Choosing moments to bound the energy of a C₈H₆ hydrocarbon with one triangle and one hexagon in the Pariser–Parr–Pople model

The molecule is C₈H₆, with the SMILES C=C1C=CC=C2C=C21. Its eight carbons, numbered in that order, have one π orbital each, and the nine bonds are 1–2–…–8, 2–8 and 6–8. The Hamiltonian is H = −Σ tᵢⱼhᵢⱼ + U Σ nᵢ↑nᵢ↓ + Σ Vᵢⱼ(nᵢ − 1)(nⱼ − 1), where hᵢⱼ = Σσ (c†ᵢσ cⱼσ + h.c.) hops along a bond. The hopping tᵢⱼ is 2.6 eV on 1–2, 3–4, 5–6 and 7–8, and 2.2 eV on the other bonds, with U = 11.26 eV. The geometry is idealized as flat, with bonds of 1.4 Å, regular rings and radial bonds from the rings. The last sum has each pair of atoms once. At r Å apart, Vᵢⱼ is Ohno's form U/√(1 + (Ur/14.4)²) rounded to 0.01 eV, which at the shortest distances gives 7.59 eV at 1.40 Å, 5.25 eV at 2.425 Å and 4.68 eV at 2.80 Å.

E₀ is the lowest energy of this finite lattice model with eight π electrons. Which of 10 families of constraints raise a lower bound on it most cheaply?

Bounds are rounded outwards (lower ones down, upper ones up), and in the table of candidates, shares between 1.5% and 2% are rounded down. Unless stated otherwise, gaps and percentages come from the printed numbers.

The Hückel levels are −5.776, −3.609, −2.985, −0.435, 1.733, 2.443, 3.678 and 4.950 eV, so eight free electrons close a shell below a gap of 2.168 eV, at a total of −25.61 eV. With the interaction, the best determinant found, which breaks spin symmetry with |n↑ − n↓| up to 0.14, gives E₀ ≤ −17.129 eV, and a Lanczos vector of spin 0 over 4900 determinants gives E₀ ≤ −18.336 eV. Their difference, 1.207 eV, serves as the correlation energy.

A ground state makes the matrix ⟨A†B⟩ positive semidefinite for A, B in any list of operators, and has ⟨A†(Σnᵢ − 8)⟩ = 0, so the least ⟨H⟩ under these conditions is a lower bound. The first list has 1, cᵢσ, nᵢ, nᵢ↑nᵢ↓, cᵢ↑cᵢ↓, the spins Sᵢ and their adjoints. Averaging over spin rotations leaves 212 unknown moments, and the bound is −25.011 eV. No state has the optimal moments found. They make atom 4 empty, single and double with probabilities p₀ = 0.000, p₁ = 0.991 and p₂ = 0.009, for which Cauchy–Schwarz limits √(⟨h₃₄⟩² + ⟨h₄₅⟩²) to √(8p₁)(√p₀ + √p₂) = 0.27, yet they have √(1.648² + 0.933²) = 1.89.

At atom 2 the equations of motion are
  [c₂↑, H] = −2.6c₁↑ − 2.2c₃↑ − 2.2c₈↑ + 11.26n₂↓c₂↑ + φc₂↑,
  [n₂↓c₂↑, H] = 11.26n₂↓c₂↑ + φn₂↓c₂↑ − 2.6(n₂↓c₁↑ − S⁻₂c₁↓ + c†₁↓c₂↑c₂↓) − 2.2(n₂↓c₃↑ − S⁻₂c₃↓ + c†₃↓c₂↑c₂↓) − 2.2(n₂↓c₈↑ − S⁻₂c₈↓ + c†₈↓c₂↑c₂↓),
where φ = 7.59(n₁ − 1) + 7.59(n₃ − 1) + 7.59(n₈ − 1) + 5.25(n₄ − 1) + … is the potential of the other atoms.
They suggest some of these 10 candidates, each taken together with adjoints, spin-rotated images and i ↔ j:
- Hubbard operators: nᵢ↓cᵢ↑ on the 8 atoms
- bond hops: c†ᵢσ cⱼσ′ on the 9 bonds
- spin-dressed electrons: Sᶻᵢcⱼ↑ + S⁻ᵢcⱼ↓ on the 9 bonds
- charge-dressed electrons: nᵢcⱼ↑ on the 9 bonds
- pair-dressed holes: c†ⱼ↓cᵢ↑cᵢ↓ on the 9 bonds
- electron triples: cᵢ↑cᵢ↓cⱼ↑ on the 9 bonds
- spin-dressed Hubbard operators: Sᶻᵢ(nⱼ↓ − ½)cⱼ↑ + S⁻ᵢ(nⱼ↑ − ½)cⱼ↓ on the 9 bonds
- distant spin dressings: Sᶻᵢcₖ↑ + S⁻ᵢcₖ↓ on the 10 pairs i, k two bonds apart
- distant charge dressings: nᵢcₖ↑ on the 10 pairs i, k two bonds apart
- two-site density matrices: ρ ⪰ 0 on the 9 bonds

Each round tries every candidate left. The table gives the share of the remaining gap that it closes, and in brackets the moments that it adds. Of those that close at least 2% and a third of the round's largest share, the best per added moment is kept. A row ends when its family is kept. We stop after six rounds. Figures for sets whose bounds aren't printed use unrounded values.

candidate | round 1 | round 2 | round 3 | round 4 | round 5 | round 6
Hubbard operators | 55% (84)
bond hops | 83% (305) | 67% (287)
spin-dressed electrons | 0% (266) | 10% (341) | 21% (305) | 39% (499)
charge-dressed electrons | 45% (264) | 57% (339) | 25% (303)
pair-dressed holes | 32% (244) | 3% (334) | 13% (305) | 17% (519) | 23% (703) | 24% (910)
electron triples | 0.3% (198) | 1% (180) | 2% (161) | 1% (151) | 0.3% (151) | 0.1% (151)
spin-dressed Hubbard operators | 0% (306) | 1.6% (341) | 3% (341) | 11% (568) | 9% (692) | 12% (866)
distant spin dressings | 0% (314) | 8% (386) | 14% (340) | 21% (609) | 16% (767) | 27% (809)
distant charge dressings | 3% (306) | 36% (378) | 11% (332) | 25% (480) | 27% (687)
two-site density matrices | 25% (27) | 1.9% (0) | 5% (0) | 4% (0) | 5% (0) | 1.7% (0)

round | added | moments | largest block | seconds for the kept set | E₀ ≥ | gap/correlation energy
1 | Hubbard operators | 296 | 16 | 0.1 | −21.327 | 248%
2 | bond hops | 583 | 34 | 0.6 | −19.328 | 82%
3 | charge-dressed electrons | 886 | 34 | 1.1 | −19.078 | 61%
4 | spin-dressed electrons | 1385 | 52 | 3.4 | −18.788 | 37%
5 | distant charge dressings | 2072 | 72 | 8.5 | −18.666 | 27%
6 | distant spin dressings | 2881 | 92 | 23 | −18.576 | 20%

The distant charge dressings work together with the Hubbard operators: they raise the bound by 0.202 eV in round 1, but by 1.089 eV in round 2. Once the bond hops are in, the gain from charge-dressed electrons falls from 1.707 eV to 0.250 eV. Leaving one family out of the final set multiplies its gap by 2.7 (Hubbard operators), 1.04 (bond hops), 2.5 (charge-dressed electrons), 1.95 (spin-dressed electrons), 1.58 (distant charge dressings) and 1.38 (distant spin dressings).

Here are some uncertified moments of the optima found, beside the trial state's. Some spin correlations are left out.

moment | round 1 | round 2 | round 6 | trial state
⟨n₁⟩ | 1.038 | 1.041 | 1.036 | 1.037
⟨n₂⟩ | 1.038 | 1.040 | 1.026 | 1.021
⟨n₃⟩ | 1.028 | 1.034 | 1.039 | 1.042
⟨n₄⟩ | 0.978 | 0.979 | 0.975 | 0.972
⟨n₅⟩ | 1.099 | 1.100 | 1.114 | 1.122
⟨n₁↑n₁↓⟩ | 0.130 | 0.147 | 0.165 | 0.174
⟨n₂↑n₂↓⟩ | 0.239 | 0.221 | 0.212 | 0.210
⟨n₃↑n₃↓⟩ | 0.200 | 0.194 | 0.204 | 0.210
⟨n₄↑n₄↓⟩ | 0.187 | 0.173 | 0.175 | 0.178
⟨n₅↑n₅↓⟩ | 0.246 | 0.233 | 0.249 | 0.260
⟨h₁₂⟩ | 1.438 | 1.484 | 1.538 | 1.601
⟨h₂₃⟩ | 0.875 | 0.850 | 0.753 | 0.698
⟨h₂₈⟩ | 0.885 | 0.873 | 0.747 | 0.687
⟨h₃₄⟩ | 1.542 | 1.543 | 1.588 | 1.641
⟨h₄₅⟩ | 1.016 | 0.950 | 0.846 | 0.797
⟨S₁·S₂⟩ | – | – | −0.351 | −0.371
⟨S₂·S₃⟩ | – | – | −0.081 | −0.068
⟨S₂·S₈⟩ | – | – | −0.081 | −0.070
⟨S₃·S₄⟩ | – | – | −0.357 | −0.368

The mean occupations per one-electron orbital, each rounded on its own, are:

level | round 1 | round 2 | round 6 | trial state
−5.776 | 1.997 | 1.980 | 1.977 | 1.978
−3.609 | 1.988 | 1.969 | 1.956 | 1.954
−2.985 | 1.984 | 1.970 | 1.942 | 1.941
−0.435 | 1.669 | 1.728 | 1.751 | 1.803
1.733 | 0.277 | 0.223 | 0.187 | 0.160
2.443 | 0.054 | 0.095 | 0.104 | 0.085
3.678 | 0.025 | 0.020 | 0.050 | 0.046
4.950 | 0.006 | 0.014 | 0.033 | 0.032

With the multipliers checked in interval arithmetic, the families kept give −18.576 ≤ E₀ ≤ −18.336 eV.